A one-dimensional cluster A₅B with contact forces

The real line holds five bosons A of mass 9 and one particle B of mass 1. H = Σpᵢ²/2mᵢ + Σgᵢⱼδ(xᵢ − xⱼ) over 15 pairs (ħ = 1), where g(AA) = −1 and g(AB) = −1. Is A₅B stable, and where is the bottom E of its spectrum?

Decimal bounds, including those on the margin of stability, are rounded outwards (lower ones down, upper ones up). Percentages come from the printed bounds.

A pair of reduced mass μ has the cusp exp(−κ|x|), with κ = −μg: κ(AA) = 1 × 9/2 = 9/2 and κ(AB) = 1 × 9/10 = 9/10. So A₂ is bound at −½ × 9/2 × 1 = −9/4 and AB is bound at −½ × 9/10 × 1 = −9/20.

Hall–Post: the internal kinetic energy is the sum of the pairs' relative ones with weights (mᵢ + mⱼ)/46, and each weight divides that pair's energy. That gives E ≥ −10 × (9/4)/(9/23) − 5 × (9/20)/(5/23) = −1357/20 = −67.8500.

Barta: E is at least the least Hψ/ψ of any positive ψ. The product ψ of the 15 cusps cancels every δ, and decays in each gap at the rate a = Σκ of the pairs spanning it. With vᵢ = −∂ᵢ ln ψ/mᵢ, the three orderings up to reflection have
ordering | a | v | Hψ/ψ = −Σ½mv² | probability
AAAAAB | 189/10, 144/5, 297/10, 108/5, 9/2 | −21/10, −11/10, −1/10, 9/10, 19/10, 9/2 | −3969/200 − 1089/200 − 9/200 − 729/200 − 3249/200 − 81/8 = −1107/20 | 12/17
AAAABA | 189/10, 144/5, 297/10, 108/5, 189/10 | −21/10, −11/10, −1/10, 9/10, 27/10, 21/10 | −3969/200 − 1089/200 − 9/200 − 729/200 − 729/200 − 3969/200 = −5247/100 | 20/119
AAABAA | 189/10, 144/5, 297/10, 144/5, 189/10 | −21/10, −11/10, −1/10, 9/10, 11/10, 21/10 | −3969/200 − 1089/200 − 9/200 − 81/200 − 1089/200 − 3969/200 = −5103/100 | 15/119
The least value, in AAAAAB, proves E ≥ −1107/20 = −55.3500. The probabilities go as 1/Πa, and averaging gives E ≤ −1521/28 ≤ −54.3214.

The v need not be a gradient. Squaring ∂ᵢ + mᵢvᵢ proves E ≥ −max Σ½mv² whenever the separation speeds of two neighbours, before and after their exchange, add up to at least −2g: 2 for AA and 2 for AB. The optimum rounds to this, with v reversed and negated in mirror images.
ordering | v | Σ½mv²
AAAAAB | −2.1, −1.1, −0.1, 0.9, 1.9, 4.27 | 54.34145
AAAABA | −2.12, −1.12, −0.12, 0.88, 2.57, 2.2 | 54.50165
AAABAA | −2.14, −1.14, −0.14, 0.86, 1.17, 2.17 | 54.2645
In AAAAAB, for instance, AA has 2 × 1 = 2 and AB has 2.37 − 0.37 = 2 with AAAABA. Hence E ≥ −54.50165.

For an upper bound, let the rate in a gap depend freely on the two groups that it separates: a = 19 for A–A₄B, 4.3 for B–A₅, 28.9 for A₂–A₃B, 21.6 for AB–A₄ and 29.8 for A₃–A₂B.
ordering | probability | v | Σ½mv² | contacts Σga
AAAAAB | 0.7166 | −19/9, −1.1, −0.1, 41/45, 173/90, 4.3 | 55.15 | −19 − 28.9 − 29.8 − 21.6 − 4.3 = −103.6
AAAABA | 0.1622 | −19/9, −1.1, −0.1, 41/45, 2.6, 19/9 | 52.72 | −19 − 28.9 − 29.8 − 21.6 − 19 = −118.3
AAABAA | 0.1212 | −19/9, −1.1, −0.1, 0.9, 1.1, 19/9 | 51.45 | −19 − 28.9 − 29.8 − 28.9 − 19 = −125.6
The unrounded entries give E ≤ −54.3413, and sums of 3, 8 and 24 such functions, which lack in–out correlation between identical particles, give −54.3422, −54.3433 and −54.3437 (0.66 s).

Against E ≤ −54.3437, relative gaps are 25% for Hall–Post, 1.9% for Barta and 0.025% for the unrounded v, whose bound is −54.3572 (10 ms). Uncertified, the optimum's multipliers (and the trial state) give probability 0.726 (0.718) to AAAAAB, 0.157 (0.162) to AAAABA and 0.117 (0.120) to AAABAA, while ⟨δ⟩ is 9.19 (9.19) for AA and 3.37 (3.35) for AB.

The same bound on the fragments gives thresholds of −45 for B + A₅, at least −28.5660 for A + A₄B, −459/20 for AB + A₄, at least −14.7344 for A₂ + A₃B and at least −12.8623 for A₃ + A₂B. So A₅B is stable, by at least 9.3437 and at most 9.3572, against B + A₅.